Effective mass along ∇x from the ground state's density, in a base-centred orthorhombic lattice with space group Ama2

In the infinite continuum, H = −∇² + (∇²√ρ)/√ρ has ground state √ρ, where

ρ = 1 + 0.2 C₁ − 0.6 C₂ + 0.4 C₃
C₁ = cos y cos z
C₂ = cos y sin z
C₃ = sin x sin y cos z

The coordinates are the phases of the reciprocal basis vectors, in which ∇² = ∂x² + 0.75∂y² + 1.25∂z². For small k along ∇x the lowest band is φ|k|². Bound φ = m/m*, which is also a mean-field condensate's superfluid fraction at this density.

Bounds are rounded outwards (lower ones down, upper ones up). Percentages come from the printed numbers.

For periodic u, the state √ρ exp(iκ(x + u)) has energy κ²J, where J = ⟨ρ|∇(x + u)|²⟩ is a mean over the cell. The best u is exact to order κ², so φ = min J. Subdividing the cell proves 0.34 ≤ ρ ≤ 1.66, so φ ≥ 0.34. By Cauchy–Schwarz, any conserved current also gives a lower bound. A uniform one gives φ ≥ 1/⟨1/ρ⟩ ≥ 0.86, and straight streamlines (Leggett) the mean of each line's harmonic mean, φ ≥ 0.97. At fixed x, ρ averages to 1, so no u(x) improves on φ ≤ 1.

Any u has a residual r = ∇·ρ∇(x + u), and correcting it would lower J by exactly ⟨r (−∇·ρ∇)⁻¹ r⟩. Replacing ρ there by its extremes puts the minimum between J − R/0.34 and J − R/1.66, where R = ⟨r (−∇²)⁻¹ r⟩. These eight waves are needed, with −∇²f = tf:

wave | t | mean square
f₁ = cos x sin y cos z | 3 | 1/8
f₂ = sin 2x | 4 | 1/2
f₃ = cos x sin 2y | 4 | 1/4
f₄ = sin 2x cos 2y | 7 | 1/4
f₅ = sin 2x cos 2z | 9 | 1/4
f₆ = cos x sin 2y sin 2z | 9 | 1/8
f₇ = cos x sin 2y cos 2z | 9 | 1/8
f₈ = sin 2x cos 2y cos 2z | 12 | 1/8

∇x·∇C₁ = 0, ∇x·∇C₂ = 0 and ∇x·∇C₃ = f₁. So u = 0 has r = 0.4 f₁ and R = 0.4²×(1/8)/3 ≈ 0.006667, giving 0.9803 ≤ φ ≤ 0.9960. Next vary u in f₁.

−∇·(C₁∇f₁) = (5/8) f₃ + (5/4) f₇
−∇·(C₂∇f₁) = (5/4) f₆
−∇·(C₃∇f₁) = (1/4) f₂ − (7/16) f₄ + (9/16) f₅ − (3/4) f₈

With coefficient c₁, J = 1 − 0.1 c₁ + 0.375 c₁². Near its minimum, u = 0.13 f₁ has J ≈ 0.993338 and
r = 0.01 f₁ − 0.013 f₂ − 0.01625 f₃ + 0.02275 f₄ − 0.02925 f₅ + 0.0975 f₆ − 0.0325 f₇ + 0.039 f₈.
Then R ≈ 0.0002466 (its largest parts being 54% from f₆, 9.6% from f₅ and 8.6% from f₂), so 0.99261 ≤ φ ≤ 0.99319. The best u has the symmetry of ∇x·∇ρ, and all such waves up to a cutoff give:

symmetrized waves in u | J ≤ | φ ≥ | φ ≤ | width/(1 − φ) | time
2 with t ≤ 3 | 0.99334 | 0.99258 | 0.99318 | 8.6% | 1 ms
6 with t ≤ 6 | 0.99330 | 0.99265 | 0.99317 | 7.5% | 1 ms
15 with t ≤ 11 | 0.993080 | 0.992988 | 0.993061 | 1.0% | 5 ms
35 with t ≤ 18 | 0.993056 | 0.993032 | 0.993051 | 0.27% | 2 ms
77 with t ≤ 31 | 0.9930470 | 0.9930456 | 0.9930468 | 0.017% | 7 ms
170 with t ≤ 49 | 0.99304647 | 0.99304639 | 0.99304646 | 0.0010% | 9 ms

So 1.00700223 ≤ m*/m ≤ 1.00700231. Second order in ρ − 1 gives 1 − 0.006667, which is provably too high, by about 4.1% of 1 − φ. Along ∇y, φ lies in [0.95476, 0.95477], so that direction is heavier. Along ∇z, φ lies in [0.92383, 0.92384], so that direction is heavier.

Changing the modulation gives:

ρ | second order | certified φ
1 + 0.1 C₁ − 0.3 C₂ + 0.2 C₃ | 0.99833 | [0.99831, 0.99832]
1 − 0.6 C₂ + 0.4 C₃ | 0.99333 | [0.99308, 0.99309]
1 + 0.2 C₁ + 0.4 C₃ | 0.99333 | [0.99321, 0.99322]
1 + 0.2 C₁ − 0.6 C₂ | 1 | 1